Can HeH₄⁵⁺ as an evenly spaced chain hold together at any size?

Nuclei 1–5, of charges 1, 1, 2, 1, 1, are fixed on the z axis at 0, a, 2a, 3a and 4a. An electron in ℝ³, at distances r₁, …, r₅ from them, has H = −½Δ − 1/r₁ − 1/r₂ − 2/r₃ − 1/r₄ − 1/r₅ in atomic units. Does its ground energy E(a), plus the nuclear repulsion, ever fall below He⁺'s −2? If the charges are multiplied by t, below which t* does some size fall under the scaled atom's −2t²?

Bounds are rounded outwards (lower ones down, upper ones up), with coefficients of −1/a² rounded up and sizes after "up to" rounded down. The gap comes from the printed bounds.

The point group D∞h makes the sites within {1,5} and {2,4} equivalent. The repulsion is u/a with u = 6/1 + 5/2 + 2/3 + 1/4, which with exact distances is between 9.41 and 9.42. So HeH₄⁵⁺ can be bound only where B = a(−2 − E) exceeds u.

Large a. For any vector field F, ‖∇ψ + Fψ‖² ≥ 0 shows that E is above the least value of W = potential + ½div F − ½F². Take F radial, of size Z(1 − r²/(0.5a)²), within 0.5a of each nucleus Z, and zero elsewhere. There the other charges Z′, at distances xa, attract by at most Φ/a + Gr/a², with Φ = Σ Z′/x and G = Σ Z′/(x(x − 0.5)). So W ≥ −Z²/2 − Φ/a − Gr/a² + (Z²r²/2 − 2Zr)/(0.5a)². Minimizing over r leaves −Z²/2 − Φ/a − (2 + 0.25G/Z)²/(0.5a²). Outside, W is harmonic, and it jumps up on leaving a sphere, so it is no lower. With exact distances and Φ and G rounded up, E is above the least of these:
site 1: Φ = 1/1 + 2/2 + 1/3 + 1/4 ≈ 2.59 and G = 1/(1×0.5) + 2/(2×1.5) + 1/(3×2.5) + 1/(4×3.5) ≈ 2.88, giving −0.5 − 2.59/a − 14.8/a²;
site 2: Φ = 3/1 + 1/2 + 1/3 ≈ 3.84 and G = 3/(1×0.5) + 1/(2×1.5) + 1/(3×2.5) ≈ 6.47, giving −0.5 − 3.84/a − 26.2/a²;
site 3: Φ = 2/1 + 2/2 ≈ 3 and G = 2/(1×0.5) + 2/(2×1.5) ≈ 4.67, giving −2 − 3/a − 13.4/a².

Small a. E rises with a (Lieb–Simon) from the united atom's −18, so B ≤ u up to a = 9.41/16 ≥ 0.58. Birman–Schwinger floors carry that on. They keep 3 shells of Sturmians a site, and overstate the attraction by giving all later shells the next one's strength, 1/4:
E(0.58) ≥ −6.9 covers a ≤ 9.41/4.9, so up to 1.9.
E(1.9) ≥ −4.58 covers a ≤ 9.41/2.58, so up to 3.6.
From 3.6 on, the large-a formula gives B ≤ 6.8 ≤ 9.41. So no size of this HeH₄⁵⁺ is bound. With 1 and 2 shells the steps only get to 1.5 and 2.6. It takes 2 steps with 3 shells (30 ms) and 2 steps with 4 shells (40 ms).

Charges times t, at size a/t, have t² times the energy and t³ times the repulsion, so t* = sup B/u. (Below it the cluster beats one atom and bare nuclei, though it may still break up in other ways.) The floors below use 20 shells, or where starred Neumann bracketing with a sphere around each nucleus. Between rows E rises, and a²E lies above its chord, being a minimum of functions linear in a. That gives a ceiling on B throughout the stretch from the row before. The last column, from Gaussians, is uncertified.
a | E ≥ | B ≤ | B ≤, throughout | B ≈
0.25 | −10.30 | 2.08 | 2.58 | 2.07
0.5 | −7.321 | 2.67 | 2.67 | 2.66
0.75 | −5.860 | 2.90 | 2.90 | 2.89
1 | −4.991 | 3.00 | 3.00 | 2.99
1.25 | −4.420 | 3.03 | 3.04 | 3.02
1.5 | −4.023 | 3.04 | 3.06 | 3.03
2 | −3.517 | 3.04 | 3.11 | 3.02
2.5 | −3.217 | 3.05 | 3.10 | 3.01
3 | −3.021 | 3.07 | 3.10 | 3.00
4 | −2.783 | 3.14 | 3.25 | 3.00
5 | −2.649 | 3.25 | 3.32 | 3.00
6 | −2.566 | 3.40 | 3.44 | 3.00
7.5 | −2.494 | 3.71 | 3.77 | 3.00
10 | −2.409* | 4.09 | 4.30 | 3.00
12.5 | −2.310* | 3.88 | 4.27 | 3.00
Beyond 12.5, the large-a formula gives B ≤ 4.08. At a = 1.5 a Sturmian trial function has E ≤ −4.01, so B reaches 3.01. The ceiling 4.3 comes from 7.5 ≤ a ≤ 10, where B is really about 3.00, so most of the slack there is in the floors. So 3.01/9.42 ≤ t* ≤ 4.3/9.41, or t* is in [0.319, 0.457], a gap of 43% of the lower end.